The first gap of the optical superlattice 2.5 cos 6x + 2.5 cos 8x

An atom on the infinite line has H = −d²/dx² + V with V = 2.5 cos 6x + 2.5 cos 8x, of period π, in recoil units. Bound the gap between bands 1 and 2.

Bounds are rounded outwards (lower ones down, upper ones up). Percentages, and bounds on the gap for this V, come from the printed numbers.

V is even, so by Floquet theory gap n lies between the levels aₙ and bₙ that grow out of cos nx and sin nx. Here they are a₁ and b₁, of antiperiod π. Subdividing the period proves V ≥ v = −4.52, against −5 from the amplitudes alone.

a₁ is the lowest level among cos x, cos 3x, cos 5x, …, where
V cos x = 1.25 cos 5x + 2.5 cos 7x + 1.25 cos 9x
V cos 3x = 1.25 cos 3x + 1.25 cos 5x + 1.25 cos 9x + 1.25 cos 11x
V cos 5x = 1.25 cos x + 1.25 cos 3x + 1.25 cos 11x + 1.25 cos 13x
V cos 7x = 2.5 cos x + 1.25 cos 13x + 1.25 cos 15x
V cos 9x = 1.25 cos x + 1.25 cos 3x + 1.25 cos 15x + 1.25 cos 17x
Twice the mean of f(H − E)g, for f and g up to cos 9x, is the matrix

  [1 − E, 0, 1.25, 2.5, 1.25]
  [0, 10.25 − E, 1.25, 0, 1.25]
  [1.25, 1.25, 25 − E, 0, 0]
  [2.5, 0, 0, 49 − E, 0]
  [1.25, 1.25, 0, 0, 81 − E]

At E = 0.7857 its pivots in Gaussian elimination (exact in sign) are 0.214, 9.46, 16.8, 6.36 and −0.362. As one is negative, min–max gives a₁ < 0.7857. On the omitted waves H − E ≥ q² + v − E, where q ≥ 11 is the wave number. So the Schur complement is at least the matrix minus Σ uuᵀ/(q² + v − E), with u each wave's column of couplings. For the lower bound take E = 0.7854:

omitted | u | denominator
cos 11x | (0, 1.25, 1.25, 0, 0) | 121 − 4.52 − 0.7854 = 115.6946
cos 13x | (0, 0, 1.25, 1.25, 0) | 169 − 4.52 − 0.7854 = 163.6946
cos 15x | (0, 0, 0, 1.25, 1.25) | 225 − 4.52 − 0.7854 = 219.6946
cos 17x | (0, 0, 0, 0, 1.25) | 289 − 4.52 − 0.7854 = 283.6946

The entries that change are
(2, 2): 9.4646 − 1.5625/115.6946 ≈ 9.451095
(2, 3): 1.25 − 1.5625/115.6946 ≈ 1.236495
(3, 3): 24.2146 − 1.5625/115.6946 − 1.5625/163.6946 ≈ 24.191549
(3, 4): 0 − 1.5625/163.6946 ≈ −0.009545
(4, 4): 48.2146 − 1.5625/163.6946 − 1.5625/219.6946 ≈ 48.197943
(4, 5): 0 − 1.5625/219.6946 ≈ −0.007112
(5, 5): 80.2146 − 1.5625/219.6946 − 1.5625/283.6946 ≈ 80.201980

The pivots become 0.215, 9.45, 16.7, 6.40 and 0.204. As none is negative, a₁ ≥ 0.7854.

b₁ is the lowest level among sin x, sin 3x, sin 5x, …, where
V sin x = −1.25 sin 5x + 1.25 sin 9x
V sin 3x = −1.25 sin 3x − 1.25 sin 5x + 1.25 sin 9x + 1.25 sin 11x
V sin 5x = −1.25 sin x − 1.25 sin 3x + 1.25 sin 11x + 1.25 sin 13x
V sin 7x = 1.25 sin 13x + 1.25 sin 15x
V sin 9x = 1.25 sin x + 1.25 sin 3x + 1.25 sin 15x + 1.25 sin 17x
Up to sin 9x the matrix is

  [1 − E, 0, −1.25, 0, 1.25]
  [0, 7.75 − E, −1.25, 0, 1.25]
  [−1.25, −1.25, 25 − E, 0, 0]
  [0, 0, 0, 49 − E, 0]
  [1.25, 1.25, 0, 0, 81 − E]

At E = 0.9146 its pivots are 0.0854, 6.84, 5.56, 48.1 and −0.154. As one is negative, b₁ < 0.9146. For the lower bound take E = 0.9144:

omitted | u | denominator
sin 11x | (0, 1.25, 1.25, 0, 0) | 121 − 4.52 − 0.9144 = 115.5656
sin 13x | (0, 0, 1.25, 1.25, 0) | 169 − 4.52 − 0.9144 = 163.5656
sin 15x | (0, 0, 0, 1.25, 1.25) | 225 − 4.52 − 0.9144 = 219.5656
sin 17x | (0, 0, 0, 0, 1.25) | 289 − 4.52 − 0.9144 = 283.5656

The entries that change are
(2, 2): 6.8356 − 1.5625/115.5656 ≈ 6.82208
(2, 3): −1.25 − 1.5625/115.5656 ≈ −1.26352
(3, 3): 24.0856 − 1.5625/115.5656 − 1.5625/163.5656 ≈ 24.06253
(3, 4): 0 − 1.5625/163.5656 ≈ −0.00955
(4, 4): 48.0856 − 1.5625/163.5656 − 1.5625/219.5656 ≈ 48.06893
(4, 5): 0 − 1.5625/219.5656 ≈ −0.00712
(5, 5): 80.0856 − 1.5625/219.5656 − 1.5625/283.5656 ≈ 80.07297

The pivots become 0.0856, 6.82, 5.58, 48.1 and 0.300. As none is negative, b₁ ≥ 0.9144.

So 0.1287 ≤ b₁ − a₁ ≤ 0.1292. With other numbers of waves in each sector:

waves | a₁ | b₁ | uncertainty/gap | time
1 | [0.75, 1.01] | [0.89, 1.01] | 295% | 3 ms
2 | [0.75, 1.01] | [0.89, 1.01] | 295% | 2 ms
3 | [0.77, 0.94] | [0.913, 0.935] | 149% | 2 ms
4 | [0.784, 0.806] | [0.913, 0.935] | 34% | 2 ms
5 | [0.78545, 0.78562] | [0.914474, 0.914562] | 0.20% | 2 ms
6 | [0.78545, 0.78559] | [0.914476, 0.914507] | 0.13% | 2 ms
7 | [0.785453, 0.785488] | [0.9144776, 0.9144810] | 0.030% | 2 ms
8 | [0.7854546, 0.7854560] | [0.9144777, 0.9144793] | 0.0023% | 2 ms
9 | [0.78545463, 0.78545465] | [0.91447774, 0.91447776] | 3.1×10⁻⁵% | 2 ms

The gap therefore lies in [0.12902309, 0.12902313].

A band's Wannier function is centred on x = 0 if its two edges have the same parity, and on π/2 otherwise (Kohn, Zak). Certified with up to 24 waves, and rounded outwards:

band | bottom | top | centre
1 | a₀ ≥ −0.138 | a₁ ≤ 0.786 | 0
2 | b₁ ≥ 0.914 | b₂ ≤ 3.763 | 0
3 | a₂ ≥ 3.798 | b₃ ≤ 7.625 | π/2

Changing one amplitude:

amplitude of cos 8x | a₁ − b₁
−2.5 | [0.129, 0.130]
0 | 0, as the period shortens
1.25 | [−0.0647, −0.0646]
2.5 | [−0.130, −0.129]
5 | [−0.256, −0.255]
7.5 | [−0.380, −0.379]